Bounds on the lowest ²A₁ and ⁴E levels of HeH₃²⁺ (tall pyramid, R = 1.5 bohr)

Three electrons move in the continuum around fixed nuclei: H(1), H(2) and H(3) form an equilateral triangle of side R, and He is 3R/2 from each of them, where R = 1.5. In atomic units Ĥ = h₁ + h₂ + h₃ + 1/r₁₂ + 1/r₁₃ + 1/r₂₃, with h = −∇²/2 − 2/r_He − 1/r_H(1) − 1/r_H(2) − 1/r_H(3). Energies omit the nuclear repulsion, 3·1/1.5 + 3·2/2.25 ≈ 4.667. The point group is C3v, with He at (0, 0, 1.25), H(1) at (0.87, 0, −0.83), H(2) at (−0.43, 0.75, −0.83) and H(3) at (−0.43, −0.75, −0.83). In each of the sectors ²A₁ (totally symmetric) and ⁴E (transforming like x), the levels are E₀ ≤ E₁ ≤ …, with each multiplet counted once. Enclose E₀.

Bounds are rounded outwards (lower ones and ρ down, upper ones up). Percentage gaps come from the printed numbers.

The simplest bound unites the centres. With the hydrogen-like g_A = −∇²/2 − 5/r_A, h = (2/5)g_He + (1/5)g_H(1) + (1/5)g_H(2) + (1/5)g_H(3), so dropping the repulsion and filling each g's shells gives at least −28.125 for doublets (1s² 2s) and −18.75 for quartets (1s 2s 2p). The states of h below −0.66 are counted by the eigenvalues above 1 of its Birman–Schwinger kernel. Expanding that in 2024 Sturmians, with a bound on the rest, shows that eigenvalue number 28 is at most 0.962, so there are only 27: 10×a₁ + 8×e + a₂. Gaussian orbitals |i⟩ approximate those, and 4×a₁ + 2×e more allow for correlation. Bounds on their residuals prove h ≥ Σ eᵢ|i⟩⟨i| − 0.66(1 − P), where P projects on all 35. These are the main ones used below, with their radius about the centre of charge, their mean inverse distance from each kind of centre (which shows where they sit) and their e:

orbital | √⟨r²⟩ | ⟨1/r_He⟩ | ⟨1/r_H(1)⟩ | e
1a₁ | 1.36 | 1.73 | 0.55 | −3.420
2a₁ | 1.45 | 0.82 | 0.90 | −2.849
1e | 1.77 | 0.49 | 0.75 | −2.031
3a₁ | 2.15 | 0.61 | 0.58 | −1.557
4a₁ | 2.7 | 0.53 | 0.41 | −1.431
2e | 2.3 | 0.58 | 0.48 | −1.399
3e | 2.7 | 0.38 | 0.44 | −1.181
4e | 3.7 | 0.31 | 0.36 | −1.018
1a₂ | 4.1 | 0.27 | 0.28 | −0.732

Without repulsion a configuration has its bare energy, the sum of its e. Bazley's projection restores part of the repulsion: by Cauchy–Schwarz, 1/r₁₂ is at least the operator that is (Q r₁₂ Q)⁻¹ on a set Q of orbital pairs and 0 elsewhere. One use of it is to split Ĥ into pairs, as half the sum of hᵢ + hⱼ + 2/rᵢⱼ. Each term is then above −5.349 (³A₁) as a triplet and −5.482 (¹A₁) as a singlet. That gives (3/4)(−5.349 − 5.482) ≥ −8.124 for doublets, which have on average 3/2 pairs of each kind, and (3/2)(−5.349) ≥ −8.024 for quartets, whose three pairs are all triplets. With the three projected repulsions kept together, a state with an electron outside P is only known to lie above the other two electrons' bound plus that electron's −0.66. That is a ceiling on the bounds, at −6.052 − 0.66 = −6.712 for doublets and −5.798 − 0.66 = −6.458 for quartets. With all pairs in Q, the sectors with the lowest bounds are:

sector | lowest configuration | bare | configurations | E₀ ≥
²A₁ | (1a₁)² 2a₁ | −3.420 − 3.420 − 2.849 = −9.689 | 2754 | −7.770
²E | (1a₁)² 1e | −3.420 − 3.420 − 2.031 = −8.871 | 4750 | −7.136
²A₂ | (1a₁)² 1a₂ | −3.420 − 3.420 − 0.732 = −7.572 | 2026 | ceiling
⁴E | 1a₁ 2a₁ 1e | −3.420 − 2.849 − 2.031 = −8.300 | 2175 | −6.900
⁴A₁ | 1a₁ 2a₁ 3a₁ | −3.420 − 2.849 − 1.557 = −7.826 | 1169 | −6.519
⁴A₂ | 1a₁ (1e)² | −3.420 − 2.031 − 2.031 = −7.482 | 1026 | ceiling

The next bare energies in ²A₁ are 1a₁ (2a₁)² at −9.118, (1a₁)² 3a₁ at −8.397 and (1a₁)² 4a₁ at −8.271. The next bare energies in ⁴E are 1a₁ 2a₁ 2e at −7.668, 1a₁ 2a₁ 3e at −7.450 and 1a₁ 2a₁ 4e at −7.287. With Q limited to pairs of the lowest orbitals (54 s in all), the ceiling and the first two levels' bounds are:

orbitals | ²A₁ ceiling | E₀ ≥ | E₁ ≥ | ⁴E ceiling | E₀ ≥ | E₁ ≥
2 | −6.762 | −7.901 | −7.660 | −6.490 | −7.862 | −7.230
4 | −6.757 | −7.891 | −7.655 | −6.490 | −7.230 | −7.012
5 | −6.752 | −7.867 | −7.524 | −6.477 | −7.217 | −6.999
8 | −6.741 | −7.848 | −7.465 | −6.474 | −6.996 | −6.943
13 | −6.737 | −7.837 | −7.452 | −6.471 | −6.929 | −6.626
18 | −6.734 | −7.827 | −7.439 | −6.468 | −6.924 | −6.597
27 | −6.732 | −7.823 | −7.434 | −6.467 | −6.920 | ceiling
31 | −6.723 | −7.800 | −7.406 | −6.462 | −6.910 | ceiling
35 | −6.712 | −7.770 | −7.377 | −6.458 | −6.900 | ceiling

For a normalized ψ of K symmetrized correlated Gaussians, λ = ⟨Ĥ⟩ is an upper bound and r = (Ĥ − λ)ψ is the residual. If λ < ρ ≤ E₁, then (Ĥ − E₀)(Ĥ − ρ) ≥ 0, which gives Temple's E₀ ≥ λ − ‖r‖²/(ρ − λ). Even with half its kinetic energy, h is certified to stay above −6. So with T the electrons' kinetic energy and any s > 0, Ĥ + c ≥ (T + s)/2 for c = 18 + s/2. Dividing the product by Ĥ + c discounts the residual's short wavelengths, and gives the weighted bound E₀ ≥ λ − μ(ρ + c)/(ρ − λ) for a certified μ ≥ 2⟨r|(T + s)⁻¹|r⟩. Both norms are rounded up far enough to cover the rounding of λ.

²A₁ has ρ = −7.377, s = 5 and c = 20.5:

K | λ | ‖r‖² | μ | Temple's bound | weighted bound | seconds
1 | −7.161 | 6.43 | 0.493 | no bound | no bound | 0.3
2 | −7.408 | 6.28 | 0.238 | −210.0 | −108.159 | 0.5
4 | −7.561 | 6.16 | 0.197 | −41.1 | −21.612 | 1.4
8 | −7.651 | 4.14 | 0.0758 | −22.8 | −11.282 | 3.0
16 | −7.683 | 2.83 | 0.0260 | −16.94 | −8.799 | 8.5
32 | −7.694 | 1.87 | 0.00876 | −13.60 | −8.057 | 25
64 | −7.6977 | 0.866 | 0.00237 | −10.40 | −7.7947 | 88

In the last row ρ − λ = 0.3207, so the weighted bound subtracts 0.00237·13.123/0.3207 ≤ 0.0970.

⁴E has ρ = −6.458, s = 5 and c = 20.5:

K | λ | ‖r‖² | μ | Temple's bound | weighted bound | seconds
1 | −6.448 | 6.03 | 0.469 | no bound | no bound | 0.2
2 | −6.695 | 5.87 | 0.215 | −31.5 | −19.434 | 0.5
4 | −6.806 | 4.22 | 0.0840 | −19.0 | −10.196 | 1
8 | −6.839 | 2.92 | 0.0442 | −14.51 | −8.469 | 2.4
16 | −6.861 | 1.87 | 0.0200 | −11.51 | −7.558 | 8.7
32 | −6.870 | 1.20 | 0.00653 | −9.79 | −7.093 | 26
64 | −6.8738 | 0.750 | 0.00177 | −8.68 | −6.9336 | 96

In the last row ρ − λ = 0.4158, so the weighted bound subtracts 0.00177·14.042/0.4158 ≤ 0.0598.

Here are the lower bounds together. In brackets is each one's gap to the best upper bound, relative to the ionization energy (the ion's ground energy, from a separate trial function, less this level's upper bound: −6.025 + 7.697 = 1.672 for ²A₁) and the mean electron repulsion (1.346 for ⁴E).

method | ²A₁ | ⁴E
united centres | −28.125 (1222%) | −18.75 (882%)
bare | −9.689 (119%) | −8.300 (106%)
pairs | −8.124 (25%) | −8.024 (85%)
Bazley, 35 orbitals | −7.770 (4.3%) | −6.900 (1.9%)
Temple | −10.40 (162%) | −8.68 (134%)
weighted | −7.7947 (5.8%) | −6.9336 (4.4%)
E₀ ∈ | [−7.770, −7.6977] | [−6.900, −6.8738]

⁴E − ²A₁ is in [0.7977, 0.8962], and the first row whose bound on ⁴E proves that order is "Bazley, 35 orbitals". Adding at least 4.666 for the centres puts ²A₁ above −3.104, at least 0.243 above separated ground-state He + H + H⁺ + H⁺ (at most −(2 − 5/16)² − 1/2 ≤ −3.347, by a screened 1s² trial function). Adding at least 4.666 for the centres puts ⁴E above −2.234, at least 0.766 above separated ground-state He⁺ + H + H + H⁺ (−2 − 1/2 − 1/2 = −3). The lowest doublet is ²A₁, as the same methods give ²E ≥ −7.136 and at least −6.712 in every other sector. The lowest quartet is ⁴E, as the same methods give ⁴A₁ ≥ −6.519 and at least −6.458 in every other sector. The last trial functions have these means, which are not bounds (Σ runs over the electrons or their pairs, and equivalent centres are averaged):

state | kinetic energy | r₁₂ | Σ1/rᵢⱼ | Σ1/r_He | Σ1/r_H(1)
²A₁ | 3.733 | 2.14 | 1.777 | 3.468 | 2.090
⁴E | 3.929 | 2.51 | 1.346 | 2.932 | 2.095